Proving the ground-state spin of a seven-site cluster with 16 bonds as the repulsion varies

The seven sites have one orbital each, and the 16 bonds are 1–2–…–7, 1–4, 1–5, 1–7, 2–4, 2–5, 2–7, 3–5, 3–7, 4–7 and 5–7. The Hamiltonian is H = −t Σ hᵢⱼ + U Σ nᵢ↑nᵢ↓, where hᵢⱼ = Σσ (c†ᵢσ cⱼσ + h.c.) hops along a bond. Here t = 1, so energies are in units of t.

E(S) is the finite model's lowest energy with nine electrons and total spin S. Which spin is lowest at each point of 1.5 ≤ U ≤ 24?

Lower bounds are rounded down, intervals where the spin is proved are rounded inwards, and those that contain a crossing outwards. Percentages come from the printed intervals.

The one-electron levels are −4.860, −0.574, 0, 1 (twice), 1.434 and 2, so nine free electrons leave an open shell, with three in the two orbitals at 1. Values on a grid prove nothing in between, but each E is a minimum of functions linear in U, and so is concave. It therefore lies above the chord through any two lower bounds, between their points, and below the straight line ⟨H(U)⟩ of any one trial state, whose slope is that state's number of doubly occupied sites. The lower bounds below come from verified Cholesky factorizations (the numbers of multiplets are 490 for S = 1/2, 224 for S = 3/2 and 21 for S = 5/2; 0.6 s in all), and the lines from the lowest state at each point, rounded upwards.

U | E(1/2) ≥ | line above E(1/2) | E(3/2) ≥ | line above E(3/2) | E(5/2) ≥ | line above E(5/2)
1.5 | −3.9082 | −7.6272 + 2.4794U | −3.8146 | −7.3142 + 2.3332U | −2.4337 | −5.4336 + 2.0001U
2.2 | −2.2094 | −7.4452 + 2.38U | −2.2033 | −7.2025 + 2.2725U | −1.0337 | −5.4336 + 2.0001U
2.5 | −1.5006 | −7.3658 + 2.3462U | −1.5250 | −7.1496 + 2.2499U | −0.4337 | −5.4336 + 2.0001U
4 | 1.9206 | −6.9869 + 2.227U | 1.7806 | −6.8771 + 2.1645U | 2.5663 | −5.4336 + 2.0001U
6.5 | 7.3453 | −6.4745 + 2.1262U | 7.0849 | −6.4935 + 2.0891U | 7.5663 | −5.4336 + 2.0001U
12 | 18.6860 | −5.7013 + 2.0323U | 18.3838 | −6.0074 + 2.0327U | 18.5663 | −5.4336 + 2.0001U
24 | 42.8720 | −5.303 + 2.0073U | 42.5876 | −5.622 + 2.0088U | 42.5663 | −5.4336 + 2.0001U

The lines above E(3/2) from U = 6.5 and 12 meet at U ≈ 8.61879, at a height of 11.5120. The nearest rival chord, under E(1/2), is at 11.7141 there and clears both ends too, so S = 3/2 on that whole interval. Between U = 2.2 and 2.5, the chord under E(3/2) minus the line −7.4452 + 2.38U above E(1/2) goes from 0.0059 to −0.0298, which gives S = 1/2 from 2.2 up to 2.24. Between U = 4 and 2.5, the chord under E(1/2) minus the line −6.8771 + 2.1645U above E(3/2) goes from 0.1397 to −0.03475, which gives S = 3/2 from 4 down to 2.799. Between U = 24 and 12, the chord under E(3/2) minus the line −5.4336 + 2.0001U above E(5/2) goes from 0.0188 to −0.1838, which gives S = 5/2 from 24 down to 22.89. The points were chosen one at a time, each near the middle of a stretch that was still open, skipping any where the two lowest E(S) nearly tie numerically at both ends. Using every interval's chords and the lines from its two ends, they decide this much:

point added | proved | share of the range left open
1.5 and 24 | S = 1/2 on (1.5, 1.72); S = 3/2 on (19.98, 21.39); S = 5/2 on (23.7, 24) | 91%
12 | S = 1/2 on (1.5, 1.75); S = 3/2 on (9.48, 21.39); S = 5/2 on (22.89, 24) | 41%
4 | S = 1/2 on (1.5, 1.88); S = 3/2 on (3.17, 6.02) and (7.23, 21.39); S = 5/2 on (22.89, 24) | 18%
2.5 | S = 1/2 on (1.5, 2.06); S = 3/2 on (2.35, 6.02) and (7.23, 21.39); S = 5/2 on (22.89, 24) | 13%
6.5 | S = 1/2 on (1.5, 2.06); S = 3/2 on (2.35, 21.39); S = 5/2 on (22.89, 24) | 8.0%
2.2 | S = 1/2 on (1.5, 2.24); S = 3/2 on (2.28, 21.39); S = 5/2 on (22.89, 24) | 6.8%

The doublet and the quartet cross somewhere in 2.24 ≤ U ≤ 2.28. At U = 2.2 their lines' slopes are 2.38 and 2.2725, so raising U favours the quartet. The quartet and the sextet cross somewhere in 21.39 ≤ U ≤ 22.89. At U = 24 their lines' slopes are 2.0088 and 2.0001, so raising U favours the sextet.